A parabolic quantum dot with Rashba coupling and an exchange field

An electron in the continuum plane has H = ½π² + ½r² + 0.25(σ_xπ_y − σ_yπ_x) − 0.25σ_z, with π = p, Pauli matrices σ and ħ = m = e = 1. Enclose E, the lowest level with J = L_z + σ_z/2 = −5/2.

Bounds, including intermediate ones, are rounded outwards (lower ones down, upper ones up). Relative gaps and percentages come from the printed numbers.

With n₊ and n₋ circular quanta, L_z = n₊ − n₋ and the energy is 1 + n₊ + n₋ − 0.25σ_z. The coupling raises n₊ while turning ↑ to ↓, with the squared element 0.0625(n₊ + 1), and raises n₋ while turning ↓ to ↑, with 0.0625(n₋ + 1). The sector is a chain with energies aᵢ and bonds bᵢ from i to i + 1:
i | n₊, n₋, spin | aᵢ | bᵢ²
0 | 0, 2, ↓ | 3.25 | 0.1875
1 | 0, 3, ↑ | 3.75 | 0.0625
2 | 1, 3, ↓ | 5.25 | 0.25
3 | 1, 4, ↑ | 5.75 | 0.125
4 | 2, 4, ↓ | 7.25 | 0.3125
5 | 2, 5, ↑ | 7.75 | 0.1875
6 | 3, 5, ↓ | 9.25 | 0.375

Read as a gauge field, the coupling costs 0.0625, and the diamagnetic inequality gives H ≥ 1 − 0.0625 − 0.25 = 0.6875.

Cutting the chain gives upper bounds. For lower bounds, Cauchy–Schwarz trades each bond b of the tail for shifts −w and −b²/w of its two sites. If the tail then stays above ε, there are at most as many levels below ε as negative pivots dᵢ = aᵢ − ε − bᵢ²/dᵢ₊₁.

Keep 3 sites, with w alternating between 0.092 and 0.032 from b₂ on. Site 3 becomes 5.75 − 0.032 − 0.25/0.092 ≥ 3.00060, and site 4 becomes 7.25 − 0.092 − 0.125/0.032 ≥ 3.25175. Every two sites these rise by 1.3 and 0.047. At ε = 2.99262:
  d₂ = 2.25738 − 0.092 ≈ 2.16538
  d₁ = 0.75738 − 0.0625/2.16538 ≈ 0.7285167
  d₀ = 0.25738 − 0.1875/0.7285167 ≈ 0.0000077
With no negative pivots, E ≥ 2.99262. The plain cut at ε = 2.99294 has
  d₂ = 2.25706
  d₁ = 0.75706 − 0.0625/2.257 ≈ 0.72937
  d₀ = 0.25706 − 0.1875/0.72937 ≈ −0.000011
With one negative pivot, E ≤ 2.99294.

Keep 5 sites, with w alternating between 0.067 and 0.032 from b₄ on. Site 5 becomes 7.75 − 0.032 − 0.3125/0.067 ≥ 3.053820895, and site 6 becomes 9.25 − 0.067 − 0.1875/0.032 ≥ 3.323625000. Every two sites these rise by 1.1 and 0.047. At ε = 2.992626877:
  d₄ = 4.257373123 − 0.067 ≈ 4.1903731
  d₃ = 2.757373123 − 0.125/4.1903731 ≈ 2.727542844
  d₂ = 2.257373123 − 0.25/2.727542844 ≈ 2.1657155344
  d₁ = 0.757373123 − 0.0625/2.1657155344 ≈ 0.72851430059
  d₀ = 0.257373123 − 0.1875/0.72851430059 ≈ 0.00000000095
With no negative pivots, E ≥ 2.992626877. The plain cut at ε = 2.992626933 has
  d₄ = 4.257373067
  d₃ = 2.757373067 − 0.125/4.25737 ≈ 2.7280122
  d₂ = 2.257373067 − 0.25/2.7280122 ≈ 2.16573125
  d₁ = 0.757373067 − 0.0625/2.16573125 ≈ 0.728514454
  d₀ = 0.257373067 − 0.1875/0.728514454 ≈ −0.00000000085
With one negative pivot, E ≤ 2.992626933.

In exact arithmetic, with gaps relative to the oscillator energy 1:
sites | first w | lower | upper | relative gap | seconds
1 | 0.26 | 2.98 | 3.26 | 0.28 | 0.03
2 | 0.032 | 2.9918 | 3.0001 | 0.0083 | 0.04
3 | 0.092 | 2.99262 | 2.99294 | 3.2e-4 | 0.04
4 | 0.032 | 2.9926266 | 2.9926304 | 3.8e-6 | 0.04
5 | 0.067 | 2.992626877 | 2.992626933 | 5.6e-8 | 0.04

The eigenstate's weights on sites 0 to 4 are about 0.7362, 0.2601, 0.0035, 1.2e-4 and 8.3e-7 (uncertified). The unrounded weights of all sites give ⟨σ_z⟩ ≈ −0.480. Second-order perturbation theory from site 0 gives 3.25 − 0.1875/0.5 ≈ 2.875, which is below the best lower bound by 12% of 1.

The lowest level at six values of J:
J | without the coupling | lower | upper
3/2 | 1.75 | 1.66934 | 1.66935
1/2 | 0.75 | 0.70861 | 0.70862
−1/2 | 1.25 | 1.14183 | 1.14184
−3/2 | 2.25 | 2.06058 | 2.06059
−5/2 | 3.25 | 2.99262 | 2.99263
−7/2 | 4.25 | 3.93300 | 3.93301
Of these, J = 1/2 is the lowest. Any other J has n₊ ≥ 2 or n₋ ≥ 4, so its quanta carry at least 2. Completing squares with a share 0.2 of that energy absorbs the coupling, and leaves at least 1 + 0.8·2 + min(−0.25 − 0.0625/0.2, 0.25 − 0.0625/0.2) ≥ 2.037, so J = 1/2 is the ground state.